⁸⁴Nb in the p1/2–g9/2 shell model with a surface delta force, spin 2

⁸⁴Nb is modelled as three protons and five neutrons outside an inert ⁷⁶Sr core, in the finite basis of the orbits 1p1/2 and 0g9/2 at ε = 0 and 0.9 MeV. They interact only through the surface delta force −4πA δ(Ω₁₂), with all radial integrals set to 1 and A = 0.2 MeV for pairs of isospin 0 and 0.3 MeV for isospin 1. Bound E, the lowest of the 583 levels with spin I = 2 and either parity.

After allowing for any numerical error, bounds are rounded outwards (lower ones down, upper ones up). Gaps come from the printed numbers.

Diagonal elements of the interaction V, in MeV:
p1/2–p1/2, J = 0, 1: −0.30, −0.20
p1/2–g9/2, J = 4, 5: −0.40, −0.22 (T = 0) and 0, −0.27 (T = 1)
g9/2–g9/2, J = 0…9: −1.50, −0.52, −0.36, −0.22, −0.19, −0.18, −0.11, −0.20, −0.06, −0.36
Between J = 0 pairs in p1/2, g9/2, V ≈ [−0.30, −0.67; −0.67, −1.50].

Average over all determinants of protons (p1/2)² (g9/2)¹, neutrons (p1/2)² (g9/2)³. Pair counts times means of the unrounded V, isospin 0 then 1, are 3·(−0.2000) + 3·(−0.3000) for p1/2–p1/2, 4·(−0.3000) + 12·(−0.1500) for p1/2–g9/2 and 1.65·(−0.2727) + 4.35·(−0.1667) for g9/2–g9/2. With Σε = 3.6, this centroid, taken without regard to spin, is −2.08.

H is the sum over 28 pairs of V + (ε₁ + ε₂)/7, whose lowest eigenvalues, with their (J, T), are at least −1.592 (0⁺, 1), −0.465 (1⁺, 0), −0.272 (4⁻, 0) and −0.145 (5⁻, 1). So E ≥ 28·(−1.592) ≥ −44.58. By Yang's bound one pair state holds at most 8·18/(2·24) = 3 pairs, so filling the multiplets gives E ≥ 9·(−1.592) + 9·(−0.465) + 10·(−0.272) ≥ −21.24.

Minimizing ⟨H⟩ over two-body density matrices that obey necessary conditions gives a lower bound. Coupled to good angular momentum, the matrix has 18 entries, with ⟨I²⟩ = 6 (which fixes the spin only on average) and ⟨T²⟩ ≥ 2. D, Q and G require ⟨O†O⟩ ≥ 0 for O = aa, a†a† and a†a, and T1 and T2 require ⟨O†O + OO†⟩ ≥ 0 for a†a†a† and a†a†a, in blocks labelled by the rank, parity and isospin of O. Where a row's optimum clearly violates a block not yet imposed, one is named. The last row gives up isospin averaging, to fix exactly Z = 3 valence protons.
conditions | blocks, largest size | E ≥ | gap | violated eigenvalue | time
D | 14, 2 | −28.51 | 1080% | G(1⁺, 0): −4.0 | 8 ms
DQ | 28, 2 | −27.64 | 1041% | G(1⁺, 0): −3.0 | 20 ms
DG | 38, 2 | −6.94 | 117% | Q(1⁺, 0): −0.17 | 20 ms
DQG | 52, 2 | −6.82 | 112% | T2(1/2⁻, 1/2): −0.16 | 30 ms
+T1 | 93, 5 | −6.77 | 109% | T2(1/2⁻, 1/2): −0.097 | 50 ms
+T2 | 140, 16 | −5.99 | 75% | – | 0.1 s
+sharp Z | 156, 32 | −5.85 | 68% | – | 0.3 s
From above, diagonalization in the better parity sector (5,125 states, 0.3 s) gives −4.32. So −5.85 ≤ E ≤ −4.32 MeV, with the lower bound from the +sharp Z row, whose own certificate isn't printed. Gaps to that upper bound are shares of 2.24 MeV, the trial state's gain below the centroid.

In the trial state, the DQG certificate's squares make up its gap of 2.50 MeV (G 86%, D 11%, Q 3%). Of its 24 G blocks, these matter most. Listed, from unrounded values, are the lowest eigenvalue at the DQ optimum, the MeV lost if the block is dropped, its squares' value in the trial state, and the main transitions in its leading square.
block | eigenvalue | loss | value | transitions
(1⁺, 0) | −3.00 | 0.79 | 0.02 | 79% g9/2→g9/2, 21% p1/2→p1/2
(5⁻, 0) | −1.53 | 0.70 | 0.31 | 69% g9/2→p1/2, 31% p1/2→g9/2
(1⁺, 1) | −0.77 | 0.60 | 0.45 | 74% g9/2→g9/2, 26% p1/2→p1/2
(3⁺, 0) | −0.57 | 0.44 | 0.19 | 100% g9/2→g9/2
(4⁻, 0) | −1.53 | 0.29 | 0.14 | 77% g9/2→p1/2, 23% p1/2→g9/2
(5⁺, 0) | −0.76 | 0.25 | 0.50 | 100% g9/2→g9/2
(9⁺, 0) | −0.77 | 0.073 | 0.14 | 100% g9/2→g9/2
(7⁺, 0) | −0.77 | 0.068 | 0.31 | 100% g9/2→g9/2

The orbits' occupations (uncertified), and the number of pairs in the fullest J = 0 isotriplet:
optimum | p1/2 | g9/2 | pairs
DQ | 2.00 | 6.00 | 17.67
DQG | 2.51 | 5.49 | 3.56
+T1 | 2.85 | 5.15 | 3.51
+T2 | 3.04 | 4.96 | 3.22
diagonalization | 3.17 | 4.83 | 2.71

With ⟨H⟩ ≤ −4.32 added, the last rung proves that the lowest state has, on average, 0.67 to 4.00 nucleons in p1/2 and 3.99 to 7.33 in g9/2.